Delsarte–Yudin bounds for 43 axes on ℝP² with the soft-core repulsion 1/(1 + (r/0.8)³)

N = 43 undirected axes in ℝ³ act as classical particles. Two at an angle θ have the distance r = sin θ. The energy E sums 1/(1 + (r/0.8)³) over all 903 pairs, and E₀ is its minimum. Particles may coincide.

Bounds are rounded outwards (lower ones down, upper ones up). Gaps and the slack on the trial come from the printed bounds.

Write 1/(1 + (r/0.8)³) as f(t), with t = cos²θ. The zonal polynomials of ℝP² are P₁ = (3t − 1)/2, P₂ = (35t² − 30t + 3)/8, P₃ = (231t³ − 315t² + 105t − 5)/16, P₄ = (6435t⁴ − 12012t³ + 6930t² − 1260t + 35)/128, P₅ = (46189t⁵ − 109395t⁴ + 90090t³ − 30030t² + 3465t − 63)/256, … By the addition theorem, each structure factor S_k = 1 + (2/43) Σ_pairs P_k(t) is a sum of squares. For h = Σ c_k P_k,
E = 924.5 c₀ − 21.5 h(1) + Σ_pairs (f − h) + 21.5 Σ_(k≥1) c_k S_k,
so E₀ ≥ 924.5 c₀ − 21.5 h(1) if h ≤ f and c₁, c₂, … ≥ 0. Numerically f = 0.522 + 0.433 P₁ + 0.0868 P₂ − 0.0121 P₃ − 0.0165 P₄ − 0.00774 P₅ − 0.00280 P₆ + … The negative P₃ term rules out h = f.

Linear programs find h, and interval arithmetic proves h ≤ f. The dual optimum (uncertified) gives a particle w partners at each contact point t, and its first negative S_k shows the least degree worth trying next.
degree | t (w) with w ≥ 0.01 | f(t) | lower bound | next S_k ≤ −0.002 (k ≤ 30) | seconds
1 | 0.317 (42) | 0.476 | 429.7 | S₂ = −15 | 0.05
2 | 0 (5.7), 0.249 (30.6), 1 (5.7) | 0.339, 0.44, 1 | 453.845 | S₅ = −0.43 | 0.02
5 | 0 (5.2), 0.245 (31), 1 (5.7) | 0.339, 0.438, 1 | 453.845 | – | 0.04

The best of 300 descents puts the particles on 7 sites, to within r = 0.02: 1 site holding 7 and 6 sites holding 6. Pairs of sites lie at t = 0.014 (×3), 0.070 (×3), 0.157 (×3), 0.254 (×3), 0.351 (×3), 0.356 (×6). Its S_k start 0.00028, 0.012, 12, 7.1, 2.6, 6.5. Its verified energy gives 453.845 ≤ E₀ ≤ 454.220. Random positions average 471.24, so the correlation energy (the amount that the upper bound saves) is 17.02. Relative to the correlation energy, the gap is 144% at degree 1, 2.2% at 2 and 2.2% at 5.

A short certificate is exactly
h = 0.51414 + 0.4088 P₁ + 0.077 P₂,
with h ≤ f proved on 16 subintervals. It has h(1) = 0.99994 against f(1) = 1, so E₀ ≥ 453.823. Its slack on the trial is 0.397. From unrounded values, the S_k supply 5.6% of that, including S₂ (5.0%). The table shares out the rest, assigning the trial's pairs to the nearest local minimum of f − h.
t | P₁, P₂ | f | h | pairs | share of slack
0 | −0.5, 0.375 | 0.33862 | 0.33862 | 216 | 16.1%
0.249 | −0.127, −0.287 | 0.44031 | 0.44029 | 576 | 76.6%
1 | 1, 1 | 1.00000 | 0.99994 | 111 | 1.7%

The same h gives E₀ ≥ 0.25707N² − 0.49997N for every N.
N | lower | trial's sites × occupancy | upper
41 | 411.635 | 1×7 + 4×6 + 2×5 | 412.070
42 | 432.472 | 1×7 + 5×6 + 1×5 | 432.898
43 | 453.823 | 1×7 + 6×6 | 454.220
44 | 475.688 | 2×7 + 5×6 | 476.105
45 | 498.068 | 3×7 + 4×6 | 498.477

Must particles come close? If all pairs have r ≥ r₀, h ≤ f is only needed there, and degree 30 gives E ≥ 453.893 for r₀ = 0.02, E ≥ 454.219 for r₀ = 0.05 and E ≥ 455.56 for r₀ = 0.1. The last exceeds the upper bound, so every ground state has a pair with r < 0.1.